Effective mass along ∇y from the ground state's density, in a rectangular lattice with plane group pg

In the infinite continuum, H = −∇² + (∇²√ρ)/√ρ has ground state √ρ, where

ρ = 1 + 0.25 C₁ − 0.5 C₂ + 0.5 C₃
C₁ = sin x sin y
C₂ = sin x cos y
C₃ = sin 2x sin y

The coordinates are the phases of the reciprocal basis vectors, in which ∇² = ∂x² + 2∂y². For small k along ∇y the lowest band is φ|k|². Bound φ = m/m*, which is also a mean-field condensate's superfluid fraction at this density.

Bounds are rounded outwards (lower ones down, upper ones up). Percentages come from the printed numbers.

For periodic u, the state √ρ exp(iκ(y + u)) has energy κ²J, where J = ⟨ρ|∇(y + u)|²⟩ is a mean over the cell. The best u is exact to order κ², so φ = min J/2. Subdividing the cell proves 0.21 ≤ ρ ≤ 1.79, so φ ≥ 0.21. By Cauchy–Schwarz, any conserved current also gives a lower bound. A uniform one gives φ ≥ 1/⟨1/ρ⟩ ≥ 0.82, and straight streamlines (Leggett) the mean of each line's harmonic mean, φ ≥ 0.83. At fixed y, ρ averages to 1, so no u(y) improves on φ ≤ 1.

Any u has a residual r = ∇·ρ∇(y + u), and correcting it would lower J by exactly ⟨r (−∇·ρ∇)⁻¹ r⟩. Replacing ρ there by its extremes puts the minimum between J − R/0.21 and J − R/1.79, where R = ⟨r (−∇²)⁻¹ r⟩. These 15 waves are needed, with −∇²f = tf:

wave | t | mean square
f₁ = sin x sin y | 3 | 1/4
f₂ = sin x cos y | 3 | 1/4
f₃ = sin 2x cos y | 6 | 1/4
f₄ = cos x | 1 | 1/2
f₅ = cos 2x | 4 | 1/2
f₆ = cos 2y | 8 | 1/2
f₇ = sin 2y | 8 | 1/2
f₈ = cos 3x | 9 | 1/2
f₉ = cos x cos 2y | 9 | 1/4
f₁₀ = cos x sin 2y | 9 | 1/4
f₁₁ = cos 2x cos 2y | 12 | 1/4
f₁₂ = cos 2x sin 2y | 12 | 1/4
f₁₃ = cos 3x cos 2y | 17 | 1/4
f₁₄ = cos 3x sin 2y | 17 | 1/4
f₁₅ = cos 4x sin 2y | 24 | 1/4

∇y·∇C₁ = 2 f₂, ∇y·∇C₂ = −2 f₁ and ∇y·∇C₃ = 2 f₃. So u = 0 has r = f₁ + 0.5 f₂ + f₃ and R = 1²×(1/4)/3 + 0.5²×(1/4)/3 + 1²×(1/4)/6 ≈ 0.1458, giving 0.652 ≤ φ ≤ 0.960, which gains nothing from below. Next vary u in f₁, f₂ and f₃.

−∇·(C₁∇f₁) = −(1/2) f₅ − f₆ + (3/2) f₁₁
−∇·(C₂∇f₁) = f₇ − (3/2) f₁₂
−∇·(C₃∇f₁) = −(1/4) f₄ − (3/4) f₈ − (3/4) f₉ + (7/4) f₁₃
−∇·(C₁∇f₂) = f₇ − (3/2) f₁₂
−∇·(C₂∇f₂) = −(1/2) f₅ + f₆ − (3/2) f₁₁
−∇·(C₃∇f₂) = (3/4) f₁₀ − (7/4) f₁₄
−∇·(C₁∇f₃) = (3/2) f₁₀ − (5/2) f₁₄
−∇·(C₂∇f₃) = (1/2) f₄ − (3/2) f₈ + (3/2) f₉ − (5/2) f₁₃
−∇·(C₃∇f₃) = f₇ − 3 f₁₅

With coefficients c₁, c₂ and c₃, J = 2 − 0.5 c₁ − 0.25 c₂ − 0.5 c₃ + 0.75 c₁² + 0.75 c₂² + 1.5 c₃². Near its minimum, u = 0.33 f₁ + 0.17 f₂ + 0.17 f₃ has J ≈ 1.8542 and
r = 0.01 f₁ − 0.01 f₂ − 0.02 f₃ + 0.08375 f₄ − 0.00125 f₅ + 0.1675 f₆ + 0.0375 f₇ − 0.00375 f₈ + 0.25125 f₉ − 0.1275 f₁₀ − 0.25125 f₁₁ − 0.18375 f₁₂ − 0.50125 f₁₃ + 0.255 f₁₄ + 0.255 f₁₅.
Then R ≈ 0.01493 (its largest parts being 25% from f₁₃, 23% from f₄ and 12% from f₉), so 0.891 ≤ φ ≤ 0.923. The best u has the symmetry of ∇y·∇ρ, and all such waves up to a cutoff give:

symmetrized waves in u | J/2 ≤ | φ ≥ | φ ≤ | width/(1 − φ) | time
6 with t ≤ 6 | 0.926 | 0.896 | 0.922 | 32% | 5 ms
15 with t ≤ 12 | 0.922 | 0.906 | 0.921 | 18% | 0.7 ms
37 with t ≤ 33 | 0.9181 | 0.9164 | 0.9179 | 1.8% | 0.9 ms
84 with t ≤ 75 | 0.917583 | 0.917515 | 0.917576 | 0.074% | 1 ms
191 with t ≤ 171 | 0.9175609 | 0.9175595 | 0.9175607 | 0.0015% | 7 ms

So 1.0898461 ≤ m*/m ≤ 1.0898476. Second order in ρ − 1 gives 1 − 0.1458/2, which is provably too high, by about 12% of 1 − φ. Along ∇x, φ lies in [0.9246, 0.9247], so that direction is lighter.

Changing the modulation gives:

ρ | second order | certified φ
1 + 0.125 C₁ − 0.25 C₂ + 0.25 C₃ | 0.9818 | [0.9812, 0.9813]
1 − 0.5 C₂ + 0.5 C₃ | 0.9375 | [0.9307, 0.9308]
1 + 0.25 C₁ + 0.5 C₃ | 0.9688 | [0.9669, 0.9670]
1 + 0.25 C₁ − 0.5 C₂ | 0.9479 | [0.9452, 0.9453]